Four spin-½ fermions in a tilted box with two barriers, in one dimension

Four spin-½ fermions (ħ = m = 1) move in the continuum between hard walls at x = ±8, in the potential v(x) = χ[−2.75, −2.25] + 0.2x + 0.5χ[2.25, 2.75], where χ is 1 on its interval and 0 elsewhere. They have the Gaussian repulsion w(r) = exp(−r²). E is the lowest singlet, and E′ the lowest triplet.

Bounds, including those on one-particle levels and Onsager's cost, are rounded outwards (lower ones down, upper ones up). Gaps come from the printed numbers.

The lowest one-particle levels are:
orbital | free wavenumber | energy to first order in v | certified at least
1 | (1/16)π | 0.019 + 0.073 | −0.964
2 | (1/8)π | 0.077 + 0.065 | −0.440
3 | (3/16)π | 0.173 + 0.002 | −0.008
4 | (1/4)π | 0.308 + 0.079 | 0.279
Dropping w gives E ≥ −2 × 0.964 − 2 × 0.440 = −2.808.

Onsager: w is positive definite, so the four particles with countercharges 0.8, 0.8, 0.8 and 0.6 at −6.75, −5.75, −4 and −1.5 have energy ≥ 0, self-terms included. In place of their repulsion, v gains 0.8w(|x + 6.75|) + 0.8w(|x + 5.75|) + 0.8w(|x + 4|) + 0.6w(|x + 1.5|), at a cost of ½(4 + 0.8² + 0.8² + 0.8² + 0.6²)w(0) + 0.64w(1) + 0.64w(1.75) + 0.48w(2.5) + 0.64w(2.75) + 0.48w(4.25) + 0.48w(5.25) ≤ 3.407. The new levels give E ≥ −2 × 0.002 + 2 × 0.253 − 3.407 = −2.905, worse than dropping w.

A preliminary trial state gives E ≤ −1.61. Bazley's inequality w ≥ P[P(w + c)⁻¹P]⁻¹P − c holds for any projection P and shift c > 0. If P keeps the orbital products with energy under the cutoff −1.61 + 6c, all others stay at or above −1.61, and a finite matrix gives the bound. Projected singly, the pairs in the orbitals (1,1,2,2), even or odd under exchange, would trade means for harmonic means:
pair | number | ⟨w⟩ | 1/⟨1/(w + 0.02)⟩ − 0.02
(1,1) even | 1 | 0.482 | 0.096
(1,2) odd | 3 | 0.252 − 0.167 ≈ 0.085 | 0.013
(1,2) even | 1 | 0.252 + 0.167 ≈ 0.419 | 0.051
(2,2) even | 1 | 0.344 | 0.028
First order is about −2.808 + 0.482 + 3 × 0.085 + 0.419 + 0.344 ≈ −1.308. The cutoff −1.49 keeps eight singlets and gives −2.288. The best trial state's main configurations in the first eight orbitals have these uncertified weights.
orbitals | energy | in that matrix's lowest state | in the best trial state
(1,1,2,3) | −2 × 0.964 − 0.440 − 0.008 = −2.376 | 0.1233 | 0.5520
(1,1,2,2) | −2 × 0.964 − 2 × 0.440 = −2.808 | 0.8744 | 0.3618
(1,1,2,4) | −2 × 0.964 − 0.440 + 0.279 = −2.089 | 0.0011 | 0.0391
(1,1,4,4) | −2 × 0.964 + 2 × 0.279 = −1.370 | left out | 0.0074
(1,1,3,3) | −2 × 0.964 − 2 × 0.008 = −1.944 | 0.0003 | 0.0053
(2,2,3,3) | −2 × 0.440 − 2 × 0.008 = −0.896 | left out | 0.0042
(1,2,3,4) | −0.964 − 0.440 − 0.008 + 0.279 = −1.133 | left out | 0.0032
all others | – | 0.0009 | 0.0270

Rayleigh–Ritz gives upper bounds, and gaps are relative to w's effect, 1.17.
c | cutoff | states | lower | upper | gap | time
0.02 | −1.49 | 8 | −2.29 | −1.56 | 62% | 50 ms
0.15 | −0.71 | 26 | −1.88 | −1.59 | 25% | 60 ms
0.3 | 0.19 | 73 | −1.74 | −1.62 | 10% | 90 ms
0.7 | 2.59 | 465 | −1.655 | −1.636 | 1.6% | 0.29 s
1 | 4.39 | 1155 | −1.6442 | −1.6388 | 0.46% | 1.2 s
At the fixed cutoff 2.59, c = 0.035 gives −1.733, c = 0.35 gives −1.667, c = 0.7 gives −1.655 and c = 0.77 gives only the omitted states' 2.59 − 6 × 0.77 = −2.03. Altogether −1.6442 ≤ E ≤ −1.6388.

The same method encloses the other states.
state | bound without w | main orbitals and weight | lower | upper | minus E
lowest triplet | −2.376 | (1,1,2,3), 81% | −1.5641 | −1.5584 | [0.0747, 0.0858]
lowest quintet | −1.133 | (1,2,3,4), 90% | −0.8166 | −0.8150 | [0.8222, 0.8292]
The ratio of the quintet's excitation energy to the triplet's lies in [9.5, 11.2].

Other repulsions give:
w | E | E′ − E (≥ 0 by Lieb–Mattis)
0.1 exp(−r²) | [−2.66099, −2.66008] | [0.38008, 0.38165]
0.25 exp(−r²) | [−2.4533, −2.4490] | [0.3026, 0.3100]
0.5 exp(−r²) | [−2.140, −2.129] | [0.1883, 0.2078]
1.5 exp(−r²) | [−1.301, −1.279] | [0, 0.077]